Covering a molecule with small reduced density matrices: 10 electrons in 8 orbitals of the anion [CH-]=C1OO1 with its C1–C2 bond stretched to 3.00 Å

The anion C₂HO₂⁻ (SMILES [CH-]=C1OO1, with its heavy atoms numbered from the left), with its C1–C2 bond stretched from 1.26 to 3.00 Å. It lies in the xy plane. Bond lengths in Å: C1–H 1.09. We keep 10 electrons in 8 localized RHF/6-31G orbitals, and freeze the other 20. Filled in the mean field: 1 = s(C2), 2 = σ(C1–H), 3 = pz(O3), 4 = s(C1), 5 = pz(C1). Empty: 6 = pz(C2), 7 = σ*(C1–H), 8 = p(C1).

H = Σ h_pq E_pq + ½ Σ (pq|rs)(E_pq E_rs − δ_qr E_ps), where E_pq = a_p†a_q + b_p†b_q, and a and b annihilate up and down electrons. Our bounds are for this finite model, defined by these rounded integrals, with h_pq = h_qp, (pq|rs) = (qp|rs) = (rs|pq) and all others zero. Repulsion integrals under 8 were replaced by their mean field. All energies are in millihartree.
h11 = −2920, h22 = −3213, h33 = −2617, h44 = −3169, h55 = −2818, h66 = −2589, h77 = −2455, h88 = −3057, h12 = −1, h14 = −26, h17 = −8, h18 = 20, h24 = −229, h27 = −391, h28 = 18, h35 = −11, h36 = −78, h47 = −10, h48 = 85, h56 = 133, h78 = 8
(11|11) = 654, (11|22) = 170, (11|33) = 306, (11|44) = 210, (11|55) = 229, (11|66) = 519, (11|77) = 176, (11|88) = 207, (22|22) = 669, (22|33) = 114, (22|44) = 395, (22|55) = 407, (22|66) = 184, (22|77) = 620, (22|88) = 475, (33|33) = 741, (33|44) = 136, (33|55) = 150, (33|66) = 363, (33|77) = 118, (33|88) = 131, (44|44) = 602, (44|55) = 465, (44|66) = 219, (44|77) = 449, (44|88) = 546, (55|55) = 444, (55|66) = 240, (55|77) = 423, (55|88) = 463, (66|66) = 507, (66|77) = 191, (66|88) = 216, (77|77) = 624, (77|88) = 500, (88|88) = 611
(15|15) = 11, (16|16) = 89, (24|24) = 16, (25|25) = 29, (27|27) = 155, (28|28) = 35, (36|36) = 54, (45|45) = 78, (46|46) = 11, (47|47) = 47, (48|48) = 97, (56|56) = 71, (57|57) = 20, (58|58) = 25, (78|78) = 30
(11|17) = 8, (11|18) = 29, (11|27) = 18, (11|28) = −9, (11|35) = 25, (11|36) = 63, (11|47) = −12, (11|48) = −31, (11|56) = 106, (22|18) = −12, (22|24) = 28, (22|27) = −15, (22|35) = −11, (22|36) = 14, (22|47) = 64, (22|56) = −94, (33|18) = 10, (33|27) = 9, (33|35) = −8, (33|36) = −118, (33|48) = −12, (33|56) = 69, (44|18) = −14, (44|27) = 110, (44|35) = −12, (44|36) = 17, (44|47) = −54, (44|56) = −104, (55|18) = −9, (55|24) = 23, (55|27) = 86, (55|35) = −9, (55|36) = 21, (55|56) = −87, (66|18) = 21, (66|27) = 25, (66|35) = 21, (66|36) = 44, (66|47) = −8, (66|48) = −20, (66|56) = 93, (77|18) = −12, (77|24) = 19, (77|35) = −12, (77|36) = 15, (77|47) = 43, (77|56) = −99, (88|18) = −16, (88|24) = 32, (88|27) = 118, (88|35) = −12, (88|36) = 18, (88|56) = −105
(13|15) = 8, (13|16) = 22, (15|16) = 31, (18|56) = 11, (24|27) = 24, (24|47) = 20, (24|56) = −9, (25|26) = −11, (25|45) = 27, (25|46) = −10, (25|57) = 20, (25|67) = −8, (26|45) = −10, (26|57) = −8, (27|47) = −16, (27|56) = −28, (28|48) = 34, (28|78) = 28, (35|36) = 11, (35|56) = 12, (36|56) = 11, (45|46) = −28, (45|57) = 17, (48|78) = 25, (57|67) = −8, (58|68) = −9

We want to raise a lower bound on the energy E of the lowest singlet by treating small clusters of orbitals exactly. Which clusters should they be, and how much does it matter that they agree where they overlap? The variational 2-RDM (two-electron reduced density matrix) lower bound, or bootstrap, is a semidefinite program. Its unknowns are the one- and two-body moments (expectation values), and it minimizes ⟨H⟩ under conditions that the true state meets. The moments that it finds, the minimizer, need not be those of any state. They can be taken real, and averaged over spin rotations and the changes of orbitals' signs that leave H unchanged. We start with the sum rules ⟨N⟩ = 10, ⟨E_pq N⟩ = 10⟨E_pq⟩ and ⟨S²⟩ = 0, and with ⟨O†O⟩ ≥ 0 for every O that removes two electrons (the P condition), adds two (Q) or moves one (G). At each step we try several further conditions, and keep the cheapest that gains at least nine tenths as much as the best.

For orbital 1, say, α1 = a1†a1, β1 = b1†b1, α1′ = 1 − α1, n1 = E11, m1 = 2 − n1, S1 is its spin, and z1, s1 and d1 project on zero, single and double occupation. A configuration lists the number of electrons in each orbital. The upper bound comes from a trial state, here the lowest singlet eigenvector, at −16386.298. Its main configurations, with their weights rounded down, are 22222000 56.7%, 22221100 24.8%, 22220200 8.3%, 12221101 3.1%, 22202002 1.3%, 12222001 0.74%. Numbers are computed in floating point unless they are called proved. Proved bounds are rounded outwards. Unproved energies and gains can be off by 1 in their last digit, as we round them so that they add up. Working uses the printed numbers, an expectation value given without working uses the unrounded moments, and a 0 may be a small number rounded.

Step 1. P, Q and G give −16427.095, which leaves a gap of 40.797. We show a few of the moments, rounded, in units of 10⁻⁴. We mostly pick ones that differ a lot from the trial state's, or that a test below depends on.
moment | meaning | trial state | minimizer
d7 | σ*(C1–H) doubly occupied | 99 | 156
n8 | electrons in p(C1) | 1056 | 3335
m5n8 | holes in pz(C1) times electrons in p(C1) | 844 | 5075
n6n8 | electrons in pz(C2) times electrons in p(C1) | 744 | 3624
S6·S7 | spin correlation of pz(C2) and σ*(C1–H) | −24 | −37
E65 | an electron from pz(C1) to pz(C2) | 3472 | 1561
E72² | a pair from σ(C1–H) to σ*(C1–H) | −1796 | −2198
Against the trial state, the minimizer changes the terms of H that move no electrons by −13.24. Among the others, it saves most on moving an electron from pz(C1) to pz(C2) (−17.73), then a pair from σ(C1–H) to σ*(C1–H) (−6.23), then a pair from s(C2) to pz(C2) (−6.20).
With K = n6 + n7 + n8 electrons excited, ⟨K(K − 1)⟩/⟨K⟩ would be 1 for double excitations alone. It is 0.72 in the trial state and 1.27 in the minimizer, whose excitations come in larger bunches.

Erdahl's T1 condition is ⟨O†O + OO†⟩ ≥ 0 for any sum O of products of three annihilators. The three-body terms cancel. T2 is like T1, but for products of a creator followed by two annihilators. The negative eigenvalues of the whole T1 matrix, over spin orbitals, add up to −5486 in those units, with most weight on products of the orbitals 166 (17%), 267 (8%), 257 (7%) and 156 (6%). Those of T2 add up to −25239, led by 6†58 (8%), 5†16 (4%), 4†45 (3%) and 8†27 (3%).

To find the numbered tests, we scan thousands of simple inequalities at the minimizer, and pick a few that it breaks, favouring short ones with a large estimated gain.

(1) X = β6 + β7 − α7 takes integer values, so X(X − 1) ≥ 0.
⟨½X(X − 1)⟩ = ⟨α7 − β6α7 + β6β7 − α7β7⟩ = 162 − 110 + 86 − 156 = −18, which is impossible. The trial state gives 11.6.

(2) This tests the amplitude for moving an electron from pz(C1) to pz(C2) with the T2 operators u = b6†a5a8, v = b6†a6a8 and w = b8†a5a6, writing (u,v) for ⟨u†v + vu†⟩.
(u,u) = ⟨α5β6′α8 + α5′β6α8′⟩ = ⟨α8 + α5′β6 − α5′α8 − β6α8⟩ = 1667 + 1199 − 1334 − 1135 = 397
(v,v) = ⟨α6β6′α8 + α6′β6α8′⟩ = ⟨β6 − α6β6 + α6α8 − β6α8⟩ = 2842 − 843 + 677 − 1135 = 1541
(w,w) = ⟨α5α6β8′ + α5′α6′β8⟩ = ⟨α6 − α5′α6 + α5′β8 − α6β8⟩ = 2842 − 2751 + 1203 − 1135 = 159
(u,v) = ⟨−a6†a5β6 + a6†a5α8⟩ = −(−1083) + 187 = 1270
(u,w) = ⟨−a8†b8†b6a6⟩ = −251
(v,w) = ⟨a8†b8†b6a5⟩ = −259
For O = 4u − 3v + w, (O,O) = 16(397) + 9(1541) + 159 − 24(1270) + 8(−251) − 6(−259) = −10554, which is impossible. The trial state gives 1462.

We can ask that a few orbitals have a positive reduced density matrix, with only the electron numbers and spins that the other orbitals can complete. Its higher moments are new unknowns, shared with any other condition on those orbitals.
A condition's cost is its number of Lagrange multipliers: one for an equation or inequality, and r(r + 1)/2 for each spin block with r rows, which makes 6304 for P, Q and G. Its least eigenvalue is that of its matrix at the current minimizer, in the moments' units, with a row for each distinct product of operators. Its gain is the rise in the bound when we add it and solve again. A density matrix has a row for each allowed state. Higher moments are chosen to make the least eigenvalue as large as possible, even where kept conditions share them.
We rank the small sets of orbitals by an estimate of their gain, and try the leading ones and a few others. Once we have kept two sets of four orbitals, we rank only sets of three, and try a set of four only if a test points to it or it was a runner-up in the last step.
condition | cost | least eigenvalue | gain
density matrix of {6,7} | 15 | −4.6 | 0.137
density matrix of {1,2,7} | 105 | −4.5 | 0.375
density matrix of {2,4,7} | 105 | −5.3 | 3.898
density matrix of {2,6,7} | 105 | −5.7 | 1.420
density matrix of {5,6,8} | 105 | −31 | 6.127
density matrix of {2,4,6,7} | 902 | −2.8 | 6.533
density matrix of {4,5,6,8} | 902 | −11 | 17.537
We keep the density matrix of {4,5,6,8}, and the gap falls to 23.260.

T2′ extends T2 by letting each of its two squares add its own single annihilators, on any of the same orbitals, to O. Braces limit O to some orbitals. Doublet or quartet limits O to that spin. An independent density matrix keeps its higher moments to itself, which matters only if it has two or more orbitals in common with another. Three-positivity is ⟨O†O⟩ ≥ 0 for every O with terms of degree one and three, with the three-body moments as new unknowns.
How much of that density matrix was needed? Each of these follows from it, and is tried in its place.
condition | cost | least eigenvalue | gain | part of its gain
T1 on {4,5,6,8} | 220 | −177 | 0.320 | 2%
quartet T2 on {4,5,6,8} | 300 | −543 | 7.249 | 41%
density matrices of {4,5,6}, {4,5,8}, {4,6,8} and {5,6,8} | 420 | −31 | 9.102 | 52%
independent density matrices of {4,5,6}, {4,5,8}, {4,6,8} and {5,6,8} | 420 | – | 6.820 | 39%
T2′ on {4,5,6,8} | 2928 | −543 | 7.521 | 43%
T1 on {4,5,6,8} plus T2′ on {4,5,6,8} | 3148 | – | 7.621 | 43%
three-positivity on {4,5,6,8} | 5732 | −271 | 10.563 | 60%

Step 2. The unit is now 10⁻³.
moment | meaning | trial state | minimizer
d7 | σ*(C1–H) doubly occupied | 10 | 21
n8 | electrons in p(C1) | 106 | 296
n6n7 | electrons in pz(C2) times electrons in σ*(C1–H) | 15 | 75
S6·S8 | spin correlation of pz(C2) and p(C1) | −11 | −83
E72² | a pair from σ(C1–H) to σ*(C1–H) | −180 | −231
⟨K(K − 1)⟩/⟨K⟩ is 1.21, against 0.72 in the trial state.

(3) X = α2′ + α6 − β7 takes integer values, so X(X − 1) ≥ 0.
⟨½X(X − 1)⟩ = ⟨β7 + α2′α6 − α2′β7 − α6β7⟩ = 23 + 9 − 19 − 21 = −8, which is impossible. The trial state gives 2.7.

(4) W = S6·S7 − 2 S1·S7 vanishes unless σ*(C1–H) has an unpaired electron. If only orbital 6 has one too, W ≥ −¾, and if only 1 has, W ≥ −½. If both have, W is −¼ in the quartet and ¼ ± ½√7 in the doublets. So, rounding down, W ≥ −(9/8) s7.
⟨(9/8) s7 + S6·S7 − 2 S1·S7⟩ = (9/8)(4) + (−7) − 2(6) = −14.5, which is impossible. The trial state gives 3.8.

condition | cost | least eigenvalue | gain if independent | gain
density matrix of {1,6,7} | 105 | −0.64 | – | 0.604
density matrix of {1,7,8} | 105 | −0.98 | – | 0.931
density matrix of {2,4,7} | 105 | −0.36 | – | 1.429
density matrix of {2,6,7} | 105 | −0.69 | – | 2.077
density matrix of {4,6,7} | 105 | −0.26 | 0.372 | 0.383
density matrix of {5,6,7} | 105 | −0.75 | 0.766 | 0.775
density matrix of {2,4,6,7} | 902 | −0.27 | 6.144 | 6.398
density matrix of {2,5,6,7} | 902 | −0.30 | 4.461 | 4.529
We keep the density matrix of {2,4,6,7}, and the gap falls to 16.862.

Step 3.
moment | meaning | trial state | minimizer
n8 | electrons in p(C1) | 106 | 278
z1 | s(C2) empty | 4 | 10
m5n8 | holes in pz(C1) times electrons in p(C1) | 84 | 342
S1·S8 | spin correlation of s(C2) and p(C1) | −28 | −68
E81E65 | electrons from s(C2) to p(C1) and from pz(C1) to pz(C2) | −198 | −378
⟨K(K − 1)⟩/⟨K⟩ is 1.08, against 0.72 in the trial state.

The negative eigenvalues of T1 add up to −376, led by 257 (15%), 166 (13%), 156 (12%) and 278 (10%). Those of T2 add up to −1102, led by 1†18 (4%), 2†16 (4%), 6†27 (3%) and 8†27 (3%).

(5) The spin of p(C1) can couple to s(C2) only while that holds one electron, and S1·S8 is −¾ in a singlet and ¼ in a triplet. So S1·S8 ≥ −¾ s1.
⟨¾ s1 + S1·S8⟩ = ¾(79) + (−68) = −8.75, which is impossible. The trial state gives 4.2.

condition | cost | least eigenvalue | gain if independent | gain
density matrix of {1,8} | 15 | −1.6 | – | 0.251
density matrix of {1,2,8} | 105 | −0.67 | – | 0.553
density matrix of {1,3,4} | 105 | 0 | – | 0.000
density matrix of {1,5,8} | 105 | −0.45 | 0.593 | 0.594
density matrix of {1,7,8} | 105 | −0.68 | – | 0.585
density matrix of {2,5,6,7} | 902 | −0.23 | 1.562 | 2.104
We keep the density matrix of {2,5,6,7}, and the gap falls to 14.758.

In one more step we solve with 5 conditions, but the one that we would keep narrows the gap by only 4%. We stop without it.

These three additions cost 2706. Leaving out each addition in turn would lose 18.830, 3.973 and 2.104. For comparison, P, Q and G would leave 12.535 with all of T1 at a cost of 15792, or 16.411 with all of T2′ at a cost of 164856.

For the conditions that we kept, the Lagrange multipliers write H as a constant plus terms with nonnegative expectation values (a sum-of-squares certificate, too long to print). Rounding them and the trial state, checking in exact arithmetic and rounding the result outwards proves −16401.057 ≤ E ≤ −16386.298.
Evaluating the certificate in the trial state shows where the remaining gap is, rounded so as to add up: 0.174 in P, 2.868 in Q, 8.196 in G, 1.711 in the density matrix of {4,5,6,8}, 1.096 in the density matrix of {2,4,6,7} and 0.713 in the density matrix of {2,5,6,7}.